Local energies for Rydberg atoms with blockade on a graph of five sites and six bonds

The bonds ⟨ij⟩ are 1–2, 1–3, 2–3, 2–4, 3–4, 4–5. Each atom is 0 or 1 (excited, at energy δ), and bonded atoms are never both excited. Each allowed flip has amplitude −g. Enclose the lowest eigenvalue E₀ for
  (a) g = 1; δ = 0
  (b) g = 1 on sites 1, 4 and 3 elsewhere; δ = 1 on site 1 and −3 elsewhere
  (c) g = 1; δ = −6

Bounds are rounded outwards (lower ones down, upper ones up). Percentages come from the rounded numbers as printed.

(a) No off-diagonal element is positive, so by Perron–Frobenius some ground state is nonnegative and has every symmetry. Up to the site permutation (2 3), the amplitudes (with their weights) are ψ₁ on 00000 (1), ψ₂ on 10000 (1), ψ₃ on 01000 (2), ψ₄ on 00010 (1), ψ₅ on 00001 (1), ψ₆ on 10010 (1), ψ₇ on 10001 (1), ψ₈ on 01001 (2). The weight w counts the configurations that share an amplitude. H is symmetric for the squared norm Σ wψ², and ⟨H⟩ = Σ wψ(Hψ)/Σ wψ². On the amplitudes, H acts as
  (Hψ)₁ = −ψ₂ − 2ψ₃ − ψ₄ − ψ₅
  (Hψ)₂ = −ψ₁ − ψ₆ − ψ₇
  (Hψ)₃ = −ψ₁ − ψ₈
  (Hψ)₄ = −ψ₁ − ψ₆
  (Hψ)₅ = −ψ₁ − ψ₇ − 2ψ₈
  (Hψ)₆ = −ψ₂ − ψ₄
  (Hψ)₇ = −ψ₂ − ψ₅
  (Hψ)₈ = −ψ₃ − ψ₅
The row sums are −5, −3, −2, −2, −4, −2, −2, −2, so E₀ ≥ −5 (Gershgorin).

For any positive ψ, the lowest level is a weighted average of the entry-by-entry ratios Hψ/ψ, as the overlap of ψ with that nonnegative ground state shows. So the least ratio is a lower bound (Barta), while ⟨H⟩ is an upper bound. ψ = (6, 4, 3, 3, 5, 3, 3, 3) gives Hψ = (−18, −12, −9, −9, −15, −7, −9, −8), with ratios of about −3, −3, −3, −3, −3, −2.33, −3, −2.67. The least gives E₀ ≥ −3, and ⟨H⟩ = (−108 − 48 − 54 − 27 − 75 − 21 − 27 − 48)/(36 + 16 + 18 + 9 + 25 + 9 + 9 + 18) = −102/35 ≤ −2.9142.

ψ = (67, 44, 33, 32, 55, 26, 34, 30) gives Hψ = (−197, −127, −97, −93, −161, −76, −99, −88), with ratios of about −2.94, −2.89, −2.94, −2.91, −2.93, −2.92, −2.91, −2.93. The least gives E₀ ≥ −197/67 ≥ −2.9403, and ⟨H⟩ = (−13199 − 5588 − 6402 − 2976 − 8855 − 1976 − 3366 − 5280)/(4489 + 1936 + 2178 + 1024 + 3025 + 676 + 1156 + 1800) ≤ −2.9256.

Hence −2.9403 ≤ E₀ ≤ −2.9256, a gap of 0.50% of the trial energy's depth below the best unsymmetrized configuration (at 0). Numerically (uncertified) E₀ ≈ −2.9258, so the lower bound has 99% of the slack.

(b) Now
  (Hψ)₁ = −ψ₂ − 6ψ₃ − ψ₄ − 3ψ₅
  (Hψ)₂ = −ψ₁ + ψ₂ − ψ₆ − 3ψ₇
  (Hψ)₃ = −3ψ₁ − 3ψ₃ − 3ψ₈
  (Hψ)₄ = −ψ₁ − 3ψ₄ − ψ₆
  (Hψ)₅ = −3ψ₁ − 3ψ₅ − ψ₇ − 6ψ₈
  (Hψ)₆ = −ψ₂ − ψ₄ − 2ψ₆
  (Hψ)₇ = −3ψ₂ − ψ₅ − 2ψ₇
  (Hψ)₈ = −3ψ₃ − 3ψ₅ − 6ψ₈
The row sums are −11, −4, −9, −5, −13, −4, −6, −12, so E₀ ≥ −13.

ψ = (4, 1, 4, 1, 6, 1, 1, 6) gives Hψ = (−44, −7, −42, −8, −67, −4, −11, −66), with ratios of about −11, −7, −10.5, −8, −11.17, −4, −11, −11. The least gives E₀ ≥ −67/6 ≥ −11.1667, and ⟨H⟩ = (−176 − 7 − 336 − 8 − 402 − 4 − 11 − 792)/(16 + 1 + 32 + 1 + 36 + 1 + 1 + 72) = −10.85.

ψ = (13, 2, 12, 2, 20, 1, 3, 19) gives Hψ = (−136, −21, −132, −20, −216, −6, −32, −210), with ratios of about −10.46, −10.5, −11, −10, −10.8, −6, −10.67, −11.05. The least gives E₀ ≥ −210/19 ≥ −11.0527, and ⟨H⟩ = (−1768 − 42 − 3168 − 40 − 4320 − 6 − 96 − 7980)/(169 + 4 + 288 + 4 + 400 + 1 + 9 + 722) ≤ −10.9079.

Hence −11.0527 ≤ E₀ ≤ −10.9079, a gap of 3.0% of the trial energy's depth below the best unsymmetrized configuration (at −6). Numerically E₀ ≈ −10.9146, so the lower bound has 95% of the slack.

(c) Now
  (Hψ)₁ = −ψ₂ − 2ψ₃ − ψ₄ − ψ₅
  (Hψ)₂ = −ψ₁ − 6ψ₂ − ψ₆ − ψ₇
  (Hψ)₃ = −ψ₁ − 6ψ₃ − ψ₈
  (Hψ)₄ = −ψ₁ − 6ψ₄ − ψ₆
  (Hψ)₅ = −ψ₁ − 6ψ₅ − ψ₇ − 2ψ₈
  (Hψ)₆ = −ψ₂ − ψ₄ − 12ψ₆
  (Hψ)₇ = −ψ₂ − ψ₅ − 12ψ₇
  (Hψ)₈ = −ψ₃ − ψ₅ − 12ψ₈
The row sums are −5, −9, −8, −8, −10, −14, −14, −14, so E₀ ≥ −14.

ψ = (1, 2, 1, 1, 3, 4, 6, 5) gives Hψ = (−8, −23, −12, −11, −35, −51, −77, −64), with ratios of about −8, −11.5, −12, −11, −11.67, −12.75, −12.83, −12.8. The least gives E₀ ≥ −77/6 ≥ −12.8334, and ⟨H⟩ = (−8 − 46 − 24 − 11 − 105 − 204 − 462 − 640)/(1 + 4 + 2 + 1 + 9 + 16 + 36 + 50) = −1500/119 ≤ −12.6050.

ψ = (2, 5, 3, 2, 8, 11, 19, 16) gives Hψ = (−21, −62, −36, −25, −101, −139, −241, −203), with ratios of about −10.5, −12.4, −12, −12.5, −12.625, −12.64, −12.68, −12.69. The least gives E₀ ≥ −203/16 = −12.6875, and ⟨H⟩ = (−42 − 310 − 216 − 50 − 808 − 1529 − 4579 − 6496)/(4 + 25 + 18 + 4 + 64 + 121 + 361 + 512) ≤ −12.6510.

Hence −12.6875 ≤ E₀ ≤ −12.6510, a gap of 5.6% of the trial energy's depth below the best unsymmetrized configuration (at −12). Numerically E₀ ≈ −12.6552, so the lower bound has 88% of the slack.